Moment bounds for a linear bridge between formally t₂g¹ and t₂g³ ions

The cluster has eight orbitals and eight electrons, with model parameters in eV:
- ion A: orbitals xz, yz and xy at ε = −1, with xy raised by 1; U = 8, J = 1
- ligand L: orbitals x and y at ε = −6; U = 4, J = 1.2
- ion B: orbitals xz, yz and xy at ε = −16.5, with yz raised by 1; U = 8, J = 1
Each atom has Σ εᵢnᵢ + U Σ nᵢ↑nᵢ↓, plus Kanamori's (U − 5J/2)nᵢnⱼ − 2J Sᵢ·Sⱼ + J(c†ᵢ↑c†ᵢ↓cⱼ↓cⱼ↑ + h.c.) for each pair of its orbitals. The hopping −t Σσ (c†ᵢσ cⱼσ + h.c.) has t = 0.9 for A(xz)–L(x), A(yz)–L(y), B(xz)–L(x) and B(yz)–L(y).

E(S) is this finite model's lowest energy with total spin S, measured from −46.5 eV, the rounded minimum without hopping. Do high-degree operators on single atoms or bilinears between atoms give the better lower bound?

Bounds are rounded outwards (lower ones down, upper ones up, after a tiny safety margin that can shift even round values). Gaps and percentages come from the printed numbers, and those marked ≤ are rounded up.

Writing n(s) for n electrons with spin s, the interacting atoms have these lowest energies at and near their fillings:
- A: 0(0) at 0; 1(1/2) at −1; 2(0) at 5; 2(1) at 3
- L: 2(0) at −9.2; 2(1) at −11.6; 3(1/2) at −12; 4(0) at −12
- B: 2(0) at −26; 2(1) at −28; 3(1/2) at −30.914; 3(3/2) at −33.5; 4(0) at −28.562; 4(1) at −30

Without hopping, a lowest state has 1(1/2) on A, 4(0) on L and 3(3/2) on B, at −1 − 12 − 33.5. With it, numerical eigenvectors give E(0) ≤ 1.1780, E(1) ≤ −0.8458, E(2) ≤ −0.8243, E(3) ≤ 3.7455 and E(4) ≤ 14.4001. For certified lower bounds we minimize ⟨H⟩ over symmetric moments that make ⟨X†Y⟩ positive semidefinite for X and Y in one list for the whole cluster, in a state annihilated by Σnᵢ − 8, by the total Sᶻ − S and S⁺, and by operators that lead to an impossible sector. The list always has 1, c, c† and the bilinears within each atom.

One route adds the bilinears between atoms, which gives the D, Q and G conditions. The other makes each interacting atom's density matrix positive, and adds the spin-½ parts of its cubic operators c†cc, with adjoints, in which just one orbital, a hopping one, appears an odd number of times. For example, with A's orbitals numbered in order, the commutator of c₁↑ with that atom's energy is −c₁↑ + 8n₁↓c₁↑ + 5n₂↑c₁↑ + 6n₂↓c₁↑ − S⁻₂c₁↓ + c†₁↓c₂↓c₂↑ + 5n₃↑c₁↑ + 6n₃↓c₁↑ − S⁻₃c₁↓ + c†₁↓c₃↓c₃↑. Sets that were too large or didn't converge for S = 1 are left out.

constraints | moments for each S | seconds | E(1) ≥ | E(2) ≥ | gap/|E(1)|
atomic density matrices | 383, 383 | 0.5 | −1.578 | −0.997 | 87%
those + cubic | 947, 947 | 1.9 | −1.080 | −0.8427 | 28%
DQG | 678, 678 | 1.6 | −0.8681 | −0.8262 | 2.6%
DQG + atomic density matrices | 803, 803 | 2.2 | −0.8652 | −0.8261 | 2.3%

For the triplet, which hopping takes down to −0.846 eV, the atomic route leaves 11 times the gap that DQG does. The trial states put the quintet 21.5 meV above the triplet, and the table proves at least 19.7 meV. These are some uncertified optimal moments for S = 1, each rounded on its own, where a hop is Σσ (c†c + h.c.).

mean of | first row | with cubic | DQG | last row | trial state, symmetrized
electrons in A(xz) | 0.504 | 0.571 | 0.764 | 0.789 | 1.011
electrons in A(yz) | 0.504 | 0.497 | 0.324 | 0.300 | 0.067
electrons in A(xy) | 0.000 | 0.00007 | 0.0004 | 0.0004 | 0.0003
electrons in L(x) | 1.807 | 1.865 | 1.906 | 1.909 | 1.925
electrons in L(y) | 1.807 | 1.881 | 1.904 | 1.906 | 1.905
electrons in B(xz) | 1.000 | 1.132 | 1.065 | 1.063 | 1.063
electrons in B(yz) | 1.000 | 1.030 | 1.034 | 1.033 | 1.028
electrons in B(xy) | 1.378 | 1.024 | 1.002 | 1.000 | 1.000
spin squared on A | 0.760 | 0.806 | 0.812 | 0.811 | 0.798
spin squared on B | 3.086 | 3.406 | 3.569 | 3.579 | 3.588
hop A(xz)–L(x) | 0.930 | 0.700 | 0.420 | 0.402 | 0.284
hop A(yz)–L(y) | 0.930 | 0.678 | 0.616 | 0.621 | 0.698
hop L(x)–B(xz) | 0.701 | 0.514 | 0.467 | 0.468 | 0.471
hop L(y)–B(yz) | 0.701 | 0.451 | 0.355 | 0.354 | 0.330
spin product of A and B | −0.801 | −1.057 | −1.183 | −1.188 | −1.193

Scaling every hopping changes the comparison as follows.

S | factor | E(S) ≤ | with cubic | gap | DQG | gap
1 | 0.25 | −0.05610 | −0.0644 | 15% | −0.05636 | 0.46%
1 | 0.5 | −0.2213 | −0.2662 | 20% | −0.2238 | 1.1%
1 | 2 | −3.0637 | −3.860 | 26% | −3.179 | 3.8%
1 | 4 | −10.0478 | −11.317 | 13% | −10.251 | 2.0%
2 | 0.25 | −0.056016 | −0.05616 | 0.26% | −0.056032 | ≤0.03%
2 | 0.5 | −0.21984 | −0.2217 | 0.85% | −0.22004 | 0.091%
2 | 2 | −2.7865 | −2.897 | 4.0% | −2.7954 | 0.32%
2 | 4 | −9.0499 | −9.311 | 2.9% | −9.0695 | 0.22%